Blume–Capel model on the ruby lattice, with J₁, J₂, J₄, h and D

The infinite ruby lattice has sites (−1,−1), (2,−1), (1,1), (3,1), (−1,2), (1,3), repeated with periods (5,0) and (0,5), with metric R² = x² + xy + y². Each site has a spin S = 0 or ±1, and H = Σ J SᵢSⱼ + Σ D Sᵢ² − Σ h Sᵢ, counting each pair once, with couplings labelled by symmetry class.

class | R² | example | pairs per site
1 | 3 | (2,−1) to (1,1) | 1
2 | 4 | (1,1) to (3,1) | 1
4 | 9 | (−2,1) to (1,1) | 1

Bound the ground-state energy per site, E₀, for (J₁, J₂, J₄, h, D) = (−4, 1, 1, 1, 1), (10, 4, −3, 24, 3), (3, −2, 2, 4, 1) and (8, −7, 1, 17, 8).

With spatial averages M = ⟨S⟩, Q = ⟨S²⟩ and C = ⟨SᵢSⱼ⟩, the energy per site is E = J₁C₁ + J₂C₂ + J₄C₄ − hM + DQ. An inequality that holds in every state of a small cluster can be averaged over all the cluster's symmetry images. That makes it a linear constraint on these moments in any configuration, periodic or not. Below, a, b, c, … are the values on a cluster's sites, in order, and brackets give the classes of their pairs. Each step adds a constraint that the last optimum violates, and minimizes E again. The steps were picked from a wider search, with the final certificate known.

For (−4, 1, 1, 1, 1), E = −M + Q − 4C₁ + C₂ + C₄. Term by term, E ≥ −7 at the moments (M, Q, C₁, C₂, C₄) = (1, 0, 1, −1, −1).
On the site a (1,1), the integer N = a has ⟨N⟩ = M and ⟨N²⟩ = Q, so N(N−1) ≥ 0 gives L₁ = −M + Q ≥ 0. It was −1 at the last optimum; now linear programming gives E ≥ −6 at (1, 1, 1, −1, −1).
On (−2,1), (1,1) [in class 4], (a+b)(a+b−1) ≥ 0 gives L₂ = −M + Q + C₄ ≥ 0. It was −1; now E ≥ −5 at (1, 1, 1, −1, 0).
On (1,1), (3,1) [in class 2], −a − b + ab ≥ −1 in all 3² states, so L₃ = 1 − 2M + C₂ ≥ 0. It was −2, but (0, 0, 1, −1, 0) still reaches −5.
On the triangle a (−2,1), b (1,1), c (−1,2) [ac, bc in class 1; ab in 4], (2c−a−b)(2c−a−b−1) ≥ 0 gives L₄ = 3Q − 4C₁ + C₄ ≥ 0. It was −4; now E ≥ −3 at (0, 1, 1, −1, 1).
On (1,1), (3,1), (1,3) [all pairs in class 2], (a+b+c)(a+b+c−1) ≥ 0 gives L₅ = −M + Q + 2C₂ ≥ 0. It was −1; now E ≥ −8/3 at (1/3, 1, 1, −1/3, 1).
The certificate is E + 8/3 = (1/3)L₃ + L₄ + (1/3)L₅ + (7/3)(1 − Q), in which no term is negative. From above, a search of periodic cells suggests S = −1 where x − y ≡ 0 mod 3; otherwise S = +1 (18-site cell). Per cell SᵢSⱼ sums to 18 over 18, −6 over 18 and 18 over 18 pairs, which matches the optimum, so E₀ = −8/3.
Relative to the ordering energy (a uniformly random configuration’s energy minus this one’s), 2/3 + 8/3 = 10/3, the gap went 130%, 100%, 70%, 70%, 10%, 0, and dropping one constraint reopens it to 10% (L₃), 55% (L₄) or 10% (L₅). For general couplings the multipliers are (2h − J₂)/3 on L₃, J₄ on L₄, (2J₂ − h)/3 on L₅, (2J₂ + 9J₄ − h − 3D)/3 on (1 − Q) and −J₁ − 4J₄ on (1 − C₁). Varying h alone, the proof holds for 1/2 ≤ h ≤ 2. Above 2 the structure is beaten by S = +1 everywhere, with moments (1, 1, 1, 1, 1).

For (10, 4, −3, 24, 3), E = −24M + 3Q + 10C₁ + 4C₂ − 3C₄. With L₁ to L₅, E ≥ −30 at (1, 1, −1, 1, 1).
On (2,−1), (1,1) [in class 1], (a+b−1)(a+b−2) ≥ 0 gives L₆ = 1 − 3M + Q + C₁ ≥ 0. It was −2; now E ≥ −58/3 at (1/3, 1, −1, −1/3, 1).
On the sites of L₆, (a+b)(a+b−1) ≥ 0 gives L₇ = −M + Q + C₁ ≥ 0. It was −1/3; now E ≥ −17 at (1/2, 1, −1/2, 0, 1).
On the sites of L₆, −a − b + ab ≥ −1 in all 3² states, so L₈ = 1 − 2M + C₁ ≥ 0. It was −1/2; now E ≥ −27/2 at (1/2, 1/2, 0, 0, 1).
On the sites of L₂, (b−a)(b−a−1) ≥ 0 gives L₉ = Q − C₄ ≥ 0. It was −1/2; now E ≥ −38/3 at (1/3, 1, −1/3, −1/3, 1).
The certificate is E + 38/3 = (4/3)L₃ + (4/3)L₅ + 10L₈ + (5/3)L₉ + (4/3)(1 − C₄). Take S = −1 where 4x − y ≡ 1, 2, 13, 14 mod 15; otherwise S = +1 (18-site cell). Per cell SᵢSⱼ sums to −6 over 18, −6 over 18 and 18 over 18 pairs, which matches the optimum, so E₀ = −38/3.
Relative to the ordering energy, 2 + 38/3 = 44/3, the gap went 118%, 45%, 30%, 5.7%, 0, and dropping one constraint reopens it to 9.1% (L₃), 9.1% (L₅), 30% (L₈) or 5.7% (L₉). For general couplings the multipliers are (2h − 4J₁ − J₂)/3 on L₃, (2J₁ + 2J₂ − h)/3 on L₅, J₁ on L₈, (h + 3D − 2J₁ − 2J₂)/3 on L₉ and (2J₁ + 2J₂ − 3J₄ − h − 3D)/3 on (1 − C₄). Varying h alone, the proof holds for 22 ≤ h ≤ 28. Above 28 the structure is beaten by S = +1 everywhere, with moments (1, 1, 1, 1, 1).

For (3, −2, 2, 4, 1), E = −4M + Q + 3C₁ − 2C₂ + 2C₄. With L₁ to L₉, E ≥ −6 at (0, 1, −1, 1, −1).
On the sites of L₄, (a+b+c)(a+b+c−1) ≥ 0 gives L₁₀ = −3M + 3Q + 4C₁ + 2C₄ ≥ 0. It was −3; now E ≥ −30/7 at (3/7, 1, −1/7, 1, −4/7).
On the sites of L₂, −a − b + ab ≥ −1 in all 3² states, so L₁₁ = 1 − 2M + C₄ ≥ 0. It was −3/7; now E ≥ −4 at (1/3, 1, −1/3, 1, −1/3).
On a (2,−1), b (4,−1), c (1,1), d (3,1), e (−1,2), f (4,2), g (1,3), k (−1,4), l (2,4), add these lines, whose means follow the arrows:
  −2(c + d + g) − 3(a + b + e + f + k + l) → −24M
  3(ac + bd + ce + df + gk + gl) → 18C₁
  −2(cd + cg + dg) − 6(ab + ek + fl) → −24C₂
  6(ae + bf + kl) → 18C₄
Over 3⁹ states the least sum is −36, so L₁₂ = 6 − 4M + 3C₁ − 4C₂ + 3C₄ ≥ 0. It was −4/3; now E ≥ −7/2 at (1/2, 1/2, 0, 1, 0).
On the sites of L₄, −3a − 3b − 5c + a² + b² + 3c² + 2ab + 4ac + 4bc ≥ −2 in all 3³ states, so L₁₃ = 2 − 11M + 5Q + 8C₁ + 2C₄ ≥ 0. It was −1; now E ≥ −107/32 at (3/8, 5/8, −1/16, 57/64, −1/4).
On (1,−2), (−2,1), (1,1) [all pairs in class 4], (a+b+c)(a+b+c−1) ≥ 0 gives L₁₄ = −M + Q + 2C₄ ≥ 0. It was −1/4; now E ≥ −10/3 at (1/3, 5/9, −1/9, 1, −1/9).
The certificate is E + 10/3 = (1/24)L₁₀ + (1/2)L₁₂ + (1/6)L₁₃ + (1/24)L₁₄. Take S = −1 at (−1,−3), (−3,−1), (−1,−1), (1,1), (3,1), (1,3), (4,4), (6,6); otherwise S = +1, with periods (10,0), (0,10) (24-site cell). Per cell SᵢSⱼ sums to −8 over 24, 16 over 24 and −8 over 24 pairs, and the moments are (1/3, 1, −1/3, 2/3, −1/3), so E₀ = −10/3.
Relative to the ordering energy, 2/3 + 10/3 = 4, the gap went 67%, 24%, 17%, 4.2%, 0.26%, 0, and dropping one constraint reopens it to 2.1% (L₁₀), 17% (L₁₂), 4.2% (L₁₃) or 0.26% (L₁₄). The simpler choice of S = −1 where y ≡ 0 mod 2; otherwise S = +1 (12-site cell) has moments (0, 1, −1/3, 1, −1/3), so the certificate's nonzero terms are L₁₀ = 1, L₁₃ = 11/3 and L₁₄ = 1/3, and it lies (1/24)·1 + (1/6)·(11/3) + (1/24)·(1/3) = 2/3 above the lower bound.

For (8, −7, 1, 17, 8), E = −17M + 8Q + 8C₁ − 7C₂ + C₄. With L₁ to L₁₄, E ≥ −11 at (1/2, 1/2, 0, 1, 1/2).
On the sites of L₃, (a−b)(a−b−1) ≥ 0 gives L₁₅ = Q − C₂ ≥ 0. It was −1/2; now E ≥ −55/7 at (4/7, 4/7, 1/7, 4/7, 1/7).
On the sites of L₁₂, add:
  −10(c + d + g) − 15(a + b + e + f + k + l) → −120M
  9(a² + b² + e² + f² + k² + l²) + 6(c² + d² + g²) → 72Q
  6(ac + bd + ce + df + gk + gl) → 36C₁
  −4(cd + cg + dg) − 12(ab + ek + fl) → −48C₂
  12(ae + bf + kl) → 36C₄
Over 3⁹ states the least sum is −36, so L₁₆ = 3 − 10M + 6Q + 3C₁ − 4C₂ + 3C₄ ≥ 0. It was −5/7; now E ≥ −130/17 at (9/17, 9/17, 1/17, 9/17, 6/17).
On the sites of L₄, (a+b+c−1)(a+b+c−2) ≥ 0 gives L₁₇ = 2 − 9M + 3Q + 4C₁ + 2C₄ ≥ 0. It was −4/17; now E ≥ −38/5 at (3/5, 3/5, 1/5, 3/5, 2/5).
The certificate is E + 38/5 = (33/5)L₈ + (31/5)L₁₅ + (1/5)L₁₆ + (1/5)L₁₇. Take S = 0 where 19x − y ≡ 1, 3, 6, 8, 12, 14, 26, 28, 32, 34, 37, 39 mod 40; otherwise S = +1 (48-site cell). Per cell SᵢSⱼ sums to 12 over 48, 30 over 48 and 20 over 48 pairs, and the moments are (5/8, 5/8, 1/4, 5/8, 5/12), so −38/5 ≤ E₀ ≤ −91/12. The gap, (1/5)·(1/12) = 1/60, comes from L₁₇ = 1/12. The search did not close it.
Relative to the ordering energy, 16/3 + 91/12 = 155/12, the gap went 26%, 2.1%, 0.49%, 0.13%, and dropping one constraint widens it to 20% (L₈), 18% (L₁₅), 0.65% (L₁₆) or 0.49% (L₁₇). The simpler choice of S = 0 where y ≡ 1, 3, 7, 9 mod 15; otherwise S = +1 (18-site cell) has moments (2/3, 2/3, 1/3, 2/3, 4/9), so the certificate's nonzero term is L₁₇ = 2/9, and it lies (1/5)·(2/9) = 2/45 above the lower bound.

The searches whose results were kept took 0.7 s.